The lowest energy per electron in the attractive Hubbard model on the distorted diamond chain

Spin-½ electrons move on an infinite one-dimensional lattice with sites A, B and C in each cell. Each cell's bonds, with the far end's cell offset in brackets, are of two types:
  α (strong sides): A–B, C–A(1), with t = 1
  β (weak sides): A–C, B–A(1), with t = 0.5
Coordination numbers are 4 for A, and 2 for B and C.

  H = −Σ_bonds t T_ij + Σ_sites U d_i,

with T_ij = Σ_σ (c†_iσ c_jσ + h.c.), n_i = n_i↑ + n_i↓ and d_i = n_i↑ n_i↓. Here U = −6. What is the least x = x_c for which H + xN ≥ 0 at every electron number N? Then −x_c is the infimum of the energy per electron.

Bounds are rounded outwards (lower ones down, upper ones up), and Lanczos's values of Δ up. Percentages come from the printed bounds.

A lower bound on x_c. A pair of energy Δ shows that x_c ≥ −Δ/2. At wave number k the one-electron levels solve ε³ − (2.5 + 2 cos k)ε = 0. Apply 2 c†_A↑ c†_A↓ + c†_B↑ c†_B↓ + c†_C↑ c†_C↓, summed over the cells R with phase exp(ikR) at k = 0, to the empty lattice. Lanczos's recursion from this state has the diagonal elements −6, 0, 0, 0, 0 and squared couplings 7.5, 5.7, 1088/285, 5170/969. Two vectors give Δ = −3 − √(9 + 7.5) ≤ −7.0620, and further ones −7.1753, −7.1851 and −7.1863.
A larger basis has every configuration, up to translation, that H reaches in a few steps from a pair within one site. With 113 of them, the lowest Δ is about −7.186 at k = 0, −7.174 at π/6, −7.137 at π/3, −7.081 at π/2, −7.018 at 2π/3, −6.965 at 5π/6 and −6.943 at π. At k = 0 the proved bounds are:
steps | configurations | x_c is at least
1 | 11 | 3.5310
2 | 23 | 3.5889
3 | 31 | 3.5928
4 | 41 | 3.5931
6 | 59 | 3.5932
Going on to 113 configurations adds nothing at this precision.
One electron at k = 0 has energy at most −2.1213, so x_c ≥ 2.1213, which is no better.

An upper bound. Spread the terms of one cell of H + xN over equivalent places in a cluster operator h, or in several (I, II, …). The whole is then a positive sum of symmetric copies of these, so if the empty state is lowest in each, it is an exact ground state. The table has the least x for which this was proved, with each type of term's total shared equally and with the shares optimized. In equal sharing, each of several clusters counts once for every symmetric copy that it has per cell. The equivalent sites are B ~ C. Sites are named by position, so B1 is site B of cell 1.
row | sites | bonds | equal weights | optimized | excess over 3.5932 | seconds
(a) | A0 B0; A0 C0 | 1α; 1β | 4.702 | 4.099 | 14% | <0.1
(b) | A0 B0 C0 | 1α 1β | 4.092 | 3.928 | 9.3% | <0.1
(c) | A0 B0 A1 | 1α 1β | 4.047 | 3.813 | 6.1% | <0.1
(d) | A0 B0 C0 A1 | 2α 2β | 3.758 | 3.758 | 4.6% | <0.1
(e) | A0 B0 C0 A1 B1 | 3α 2β | 3.788 | 3.663 | 1.9% | 0.2
(f) | C0 A1 B1 C1 A2 B2 | 4α 2β | 3.754 | 3.645 | 1.4% | 0.3
(g) | A0 B0 C0 A1 B1 C1 | 3α 3β | 3.899 | 3.631 | 1.1% | 0.5
(h) | A0 B0 C0 A1 B1 C1 A2 | 4α 4β | 3.834 | 3.607 | 0.38% | 1

Row (a), with sites numbered from 1 as listed, has bonds α 12 in I and β 12 in II. At x = 4.1, take
  h on I = −2 T_12 − 4.537 d_1 − 7.463 d_2 + 3.001 n_1 + 5.198 n_2.
  h on II = −T_12 − 1.463 d_1 − 4.537 d_2 + 1.099 n_1 + 3.002 n_2.
With 1, 2, … electrons the lowest levels are all positive: about 1.82, 0.002, 4.27, 4.40 on I; 0.67, 0.003, 1.99, 2.20 on II. So x_c ≤ 4.1. The table's 4.099 has a separate certificate, not shown, with less rounded coefficients.

Row (b) has bonds α 12, β 13. At x = 3.93, take
  h = −2 T_12 − T_13 − 6 d_1 − 9.853 d_2 − 2.147 d_3 + 3.93 n_1 + 6.166 n_2 + 1.694 n_3.
The levels are all positive: about 1.18, 0.006, 1.75, 1.53, 5.29, 5.58. So x_c ≤ 3.93. The table's 3.928 has a separate certificate.

Row (e) has bonds α 12 34 45, β 13 24. At x = 3.67, take
  h = −0.338 T_12 − 1.081 T_34 − 0.581 T_45 − 0.367 T_13 − 0.633 T_24 + 0.118 d_1 − 6.118 d_4 − 4.363 d_2 − 6.565 d_3 − 1.072 d_5 + 0.095 n_1 + 3.575 n_4 + 2.584 n_2 + 3.94 n_3 + 0.816 n_5.
The levels are all positive: about 0.004, 0.008, 0.10, 0.23, 0.79, 0.99, 1.69, 1.95, 3.68, 4.02. So x_c ≤ 3.67. The table's 3.663 has a separate certificate.

Row (g) has bonds α 12 34 45, β 13 24 46. At x = 3.64, take
  h = −0.254 T_12 − 1.125 T_34 − 0.621 T_45 − 0.309 T_13 − 0.434 T_24 − 0.257 T_46 + 0.086 d_1 − 6.086 d_4 − 3.195 d_2 − 6.891 d_3 − 1.52 d_5 − 0.394 d_6 + 0.071 n_1 + 3.569 n_4 + 1.858 n_2 + 4.086 n_3 + 1.059 n_5 + 0.277 n_6.
The levels are all positive: about 0.005, 0.009, 0.06, 0.13, 0.27, 0.36, 0.79, 0.96, 1.58, 1.78, 3.59, 3.84. So x_c ≤ 3.64. The table's 3.631 has a separate certificate.

Row (h) is best, and equal weights reach only 3.754. Result: 3.5932 ≤ x_c ≤ 3.607. So no larger complex can lie more than 0.0138 per electron below the best of the trial states. The upper bound comes from row (h), by a separate certificate that is not shown.